10 repelling beads joined by 14 springs

Classical beads a to j move in three dimensions. Each of the springs ab, af, ag, bc, cd, cj, de, dj, ef, fg, gh, gj, hi, ij has the energy r²/2, and each of the 45 pairs of beads adds 1/r, r being their distance. Springs can cross. Enclose the lowest energy E₀.

Bounds are rounded outwards (lower ones down, upper ones up), the best c down, and energies in other dimensions up. Gaps come from the printed bounds.

For any w > 0, 1/r ≥ m(w) − wr²/2 with m = (3/2)w^(1/3), and equality at w = 1/r³. Giving each pair a weight w leaves Σ m(w) plus a quadratic form in the positions, with the matrix Ω = L − L(w), where L is the springs' graph Laplacian and L(w) that of the weights. So Ω ⪰ 0 proves E₀ ≥ Σ m(w).

Equal weights. The degrees are 3, 2, 3, 3, 2, 3, 4, 2, 2, 4, and det(λ − L) = λ(λ − 4)(λ² − 6λ + 6)(λ³ − 8λ² + 18λ − 10)(λ³ − 10λ² + 28λ − 22). Its lowest nonzero root, 0.8299, must cover the eigenvalue 10w of L(w), so w = 0.08299 and E₀ ≥ 29.44.

Paths. There are 14, 20, 11 pairs at graph distances D = 1, 2, 3. Try w = c/D³. By Cauchy–Schwarz a pair's r² is at most D times the sum of r² along a shortest path, so it loads each spring there by c/D², shared equally among such paths. The loads, divided by c, are
gj: 1 + 5/4 + (8/3)/9 = 2.5463
gh ij: 1 + 3/4 + 4/9 = 2.1944
ag cj dj fg: 1 + 3/4 + (7/3)/9 = 2.0093
ab bc de ef: 1 + 3/4 + (13/6)/9 = 1.9907
af cd: 1 + 2/4 + (7/6)/9 = 1.6296
hi: 1 + 1/4 + 2/9 = 1.4722
Loads up to 1 keep Ω ⪰ 0, so c ≈ 0.3927. The unrounded c gives m ≈ 1.0985, 0.5492, 0.3662 and E₀ ≥ 30.39. Testing Ω directly allows c = 0.5519, for 34.04.

Free weights. E is convex in the Gram matrix of the beads, so its minimum in 9 dimensions is easy to find, and its unrounded distances give the best w, here rounded down.
pairs | D | r | w | m
ab bc de ef | 1 | 1.335 | 0.42 | 1.1233
af cd | 1 | 1.189 | 0.595 | 1.2616
ag cj dj fg | 1 | 1.288 | 0.467 | 1.1638
gh ij | 1 | 1.377 | 0.382 | 1.0884
gj | 1 | 1.423 | 0.347 | 1.0541
hi | 1 | 1.143 | 0.668 | 1.3112
ac df | 2 | 2.036 | 0.118 | 0.7357
ae bd bf ce | 2 | 2.211 | 0.0925 | 0.6784
ah ci di fh | 2 | 2.580 | 0.0581 | 0.5810
aj cg dg fj | 2 | 2.135 | 0.102 | 0.7008
bg bj eg ej | 2 | 2.177 | 0.0969 | 0.6890
gi hj | 2 | 1.877 | 0.151 | 0.7988
ad cf | 3 | 2.358 | 0.0762 | 0.6359
ai ch dh fi | 3 | 2.998 | 0.0371 | 0.5003
be | 3 | 2.613 | 0.056 | 0.5739
bh bi eh ei | 3 | 3.285 | 0.0282 | 0.4566
Ω has the diagonal 1.034, 0.669, 1.034, 1.034, 0.669, 1.034, 1.788, 0.552, 0.552, 1.788, and exact elimination finds only the positive pivots 1.03, 0.343, 0.252, 0.798, 0.165, 0.02, 0.296, 0.01, 0.008. So E₀ ≥ 35.552. Weights of 14 digits (<0.01 s) give 35.573587, and with the best of 150 descents in 3D,
35.573587 ≤ E₀ ≤ 35.573588.

Relative to the upper bound, the gap is 17% with equal weights, 15% with paths, 4.3% with the best c and under 0.0001% with free weights. The relaxed optimum spans 3 dimensions (numerically), with Σx² = 11.3, 5.81, 4.83 along its principal axes. The best energies found in 1D (46.9703) and in 2D (37.4081) obey the same bound.